Contact forces on a line: energy bounds for AAB, AAAB, AAAAB and AAAAAB with masses 3 : 1

Particles on a continuous line, at zero total momentum, have H = Σpᵢ²/2mᵢ − Σgᵢⱼ δ(xᵢ − xⱼ), with ħ = 1, masses m_A = 3 and m_B = 1, and couplings g_AA = 1 and g_AB = 1. Like particles are bosons. Bound the bottom E of the spectrum of AAB, AAAB, AAAAB and AAAAAB, and test its stability.

Bounds given as decimals are rounded outwards (lower ones down, upper ones up), and decimal values of ε down. Percentages come from the printed numbers.

Pairs. If the kinetic energy is shared out as Σaᵢⱼpᵢⱼ², with pᵢⱼ conjugate to xᵢ − xⱼ, each attractive pair contributes at least −g²/4a. With μ the reduced mass, the naive a = 1/[2μ(N − 1)], for N particles, drops the pairs' overall motion, and Hall and Post's a = (mᵢ + mⱼ)/(2μΣm) does not. Their optimized version also mixes spectators' momenta into each pᵢⱼ (particles are numbered alphabetically). Percentages are gaps to the best upper bound, relative to its size.
For AAB, the attractive pairs AA and AB get a = (1/6, 1/3) and E ≥ −3/2 + 2 × (−3/4) = −3 (52%), or a = (2/7, 8/21) and E ≥ −7/8 + 2 × (−21/32) = −35/16 (11%). Optimizing gained nothing, once the mixing was rounded to simple fractions.
For AAAB, the attractive pairs AA and AB get a = (1/9, 2/9) and E ≥ 3 × (−9/4) + 3 × (−9/8) = −81/8 (83%), or a = (1/5, 4/15) and E ≥ 3 × (−5/4) + 3 × (−15/16) = −105/16 (19%). Optimizing gained nothing, once the mixing was rounded to simple fractions.
For AAAAB, the attractive pairs AA and AB get a = (1/12, 1/6) and E ≥ 6 × (−3) + 4 × (−3/2) = −24 (103%), or a = (2/13, 8/39) and E ≥ 6 × (−13/8) + 4 × (−39/32) = −117/8 (24%). Optimizing gained nothing, once the mixing was rounded to simple fractions.
For AAAAAB, the attractive pairs AA and AB get a = (1/15, 2/15) and E ≥ 10 × (−15/4) + 5 × (−15/8) = −375/8 (117%), or a = (1/8, 1/6) and E ≥ 10 × (−2) + 5 × (−3/2) = −55/2 (27%). Optimizing gained nothing, once the mixing was rounded to simple fractions.

Orderings. Cut space into the orderings of the particles, and split each contact's g into shares y and y′ for the two orderings that meet there. In one ordering, give the particles numbers u that step up by y from left to right. Completing the squares |∂ᵢΨ + 2mᵢuᵢΨ|², with Σmu shifted to 0, absorbs those shares and leaves the energy ε = −2[Σmu² − (Σmu)²/Σm], so E ≥ min ε. One choice is y = g/2. Another is Barta's, 2mᵢuᵢ = −∂ᵢ ln ψ for ψ = exp(−Σκᵢⱼ|xᵢ − xⱼ|) with κ = μg, and then ε is ψ's local energy. Mirror images are counted together.
For AAB, κ = 3/2 (AA) and 3/4 (AB).
ordering | ε for y = g/2 | 2mu from ψ | its ε
AAB | −12/7 | −9/4, 3/4, 3/2 | −33/16
ABA | −3 | −9/4, 0, 9/4 | −27/16
Halving is limited by ABA, where u = (0, 1/2, 1) and E ≥ −2[13/4 − (7/2)²/7] = −3 (52%). Barta's choice is limited by AAB, and gives E ≥ −33/16 (4.7%).
For AAAB, κ = 3/2 (AA) and 3/4 (AB).
ordering | ε for y = g/2 | 2mu from ψ | its ε
AAAB | −24/5 | −15/4, −3/4, 9/4, 9/4 | −93/16
AABA | −36/5 | −15/4, −3/4, 3/4, 15/4 | −81/16
Halving is limited by AABA, where u = (0, 1/2, 1, 3/2) and E ≥ −2[17/2 − 7²/10] = −36/5 (30%). Barta's choice is limited by AAAB, and gives E ≥ −93/16 (5.0%).
For AAAAB, κ = 3/2 (AA) and 3/4 (AB).
ordering | ε for y = g/2 | 2mu from ψ | its ε
AAAAB | −135/13 | −21/4, −9/4, 3/4, 15/4, 3 | −99/8
AAABA | −180/13 | −21/4, −9/4, 3/4, 3/2, 21/4 | −45/4
AABAA | −15 | −21/4, −9/4, 0, 9/4, 21/4 | −87/8
Halving is limited by AABAA, where u = (0, 1/2, 1, 3/2, 2) and E ≥ −2[41/2 − 13²/13] = −15 (27%). Barta's choice is limited by AAAAB, and gives E ≥ −99/8 (4.7%).
For AAAAAB, κ = 3/2 (AA) and 3/4 (AB).
ordering | ε for y = g/2 | 2mu from ψ | its ε
AAAAAB | −615/32 | −27/4, −15/4, −3/4, 9/4, 21/4, 15/4 | −45/2
AAAABA | −759/32 | −27/4, −15/4, −3/4, 9/4, 9/4, 27/4 | −21
AAABAA | −831/32 | −27/4, −15/4, −3/4, 3/4, 15/4, 27/4 | −81/4
Halving is limited by AAABAA, where u = (0, 1/2, 1, 3/2, 2, 5/2) and E ≥ −2[147/4 − (39/2)²/16] = −831/32 (20%). Barta's choice is limited by AAAAAB, and gives E ≥ −45/2 (4.3%).

Best shares. Maximizing min ε, with y + y′ ≥ g at each contact, is a convex problem, whose solution is rounded here. The last column compares its multipliers with the orderings' probabilities in the best one-term trial state shown below, each rounded so that they add up to 1. For AAB:
ordering | y | ε | probability
AAB | 0.5, 0.595 | −1.975 | 0.771 / 0.754
ABA | 0.405, 0.405 | −1.969 | 0.229 / 0.246
So E ≥ −1.975, and with six decimals in y, E ≥ −1.9728 (0.11%, 0.04 s).
For AAAB:
ordering | y | ε | probability
AAAB | 0.5, 0.5, 0.688 | −5.541 | 0.652 / 0.633
AABA | 0.5, 0.5, 0.312 | −5.544 | 0.348 / 0.367
So E ≥ −5.544, and with six decimals in y, E ≥ −5.5416 (0.089%, 0.01 s).
For AAAAB:
ordering | y | ε | probability
AAAAB | 0.5, 0.5, 0.5, 0.782 | −11.84 | 0.576 / 0.559
AAABA | 0.5, 0.5, 0.594, 0.218 | −11.83 | 0.294 / 0.306
AABAA | 0.5, 0.406, 0.406, 0.5 | −11.83 | 0.130 / 0.135
So E ≥ −11.84, and with six decimals in y, E ≥ −11.8313 (0.064%, 0.02 s).
For AAAAAB:
ordering | y | ε | probability
AAAAAB | 0.5, 0.5, 0.5, 0.5, 0.875 | −21.60 | 0.523 / 0.492
AAAABA | 0.5, 0.5, 0.5, 0.688, 0.125 | −21.61 | 0.260 / 0.274
AAABAA | 0.5, 0.5, 0.5, 0.312, 0.5 | −21.59 | 0.217 / 0.234
So E ≥ −21.61, and with six decimals in y, E ≥ −21.592 (0.051%, 0.02 s).

Upper bounds. The state exp(−Σ c × gap between neighbours) is continuous if each rate c depends only on the two groups that the gap separates, and an ordering then has weight Π1/c, as does its mirror image.
For AAB, ψ has c = 9/4 (A|AB) and 3/2 (B|AA), and the weighted mean of its ε gives E ≤ −63/32. Rates (2.3, 1.5) give −1.9694, and a sum of six such terms gives −1.9707 (0.06 s).
For AAAB, ψ has c = 15/4 (A|AAB), 9/4 (B|AAA) and 9/2 (AA|AB), and the weighted mean of its ε gives E ≤ −177/32. Rates (3.8, 2.2, 4.5) give −5.5350, and a sum of six such terms gives −5.5367 (0.3 s).
For AAAAB, ψ has c = 21/4 (A|AAAB), 3 (B|AAAA), 15/2 (AA|AAB) and 27/4 (AB|AAA), and the weighted mean of its ε gives E ≤ −189/16. Rates (5.3, 2.9, 7.6, 6.7) give −11.8196, and a sum of six such terms gives −11.8237 (0.8 s).
For AAAAAB, ψ has c = 27/4 (A|AAAAB), 15/4 (B|AAAAA), 21/2 (AA|AAAB), 9 (AB|AAAA) and 45/4 (AAA|AAB), and the weighted mean of its ε gives E ≤ −345/16. A sum of six such terms gives −21.581 (1.0 s).

Result. The same method bounds the fragments, whose energies are the break-up thresholds. For AAB, −1.9728 ≤ E ≤ −1.9707. The thresholds obey E(AA) ≥ −3/4 and E(AB) ≥ −3/8, so AAB is stable by at least 1.2. For AAAB, −5.5416 ≤ E ≤ −5.5367. The thresholds obey E(AAA) ≥ −3.0000, E(AAB) ≥ −1.9728 and E(AB) + E(AA) ≥ −1.1250, so AAAB is stable by at least 2.5. For AAAAB, −11.8313 ≤ E ≤ −11.8237. The thresholds obey E(AAAA) ≥ −7.5000, E(AAAB) ≥ −5.5416, E(AAA) + E(AB) ≥ −3.3750 and E(AAB) + E(AA) ≥ −2.7228, so AAAAB is stable by at least 4.3. For AAAAAB, −21.592 ≤ E ≤ −21.581. The thresholds obey E(AAAAA) ≥ −15.000, E(AAAAB) ≥ −11.832, E(AAAA) + E(AB) ≥ −7.875 and E(AAAB) + E(AA) ≥ −6.292, and the rest are no lower than the last, so AAAAAB is stable by at least 6.5.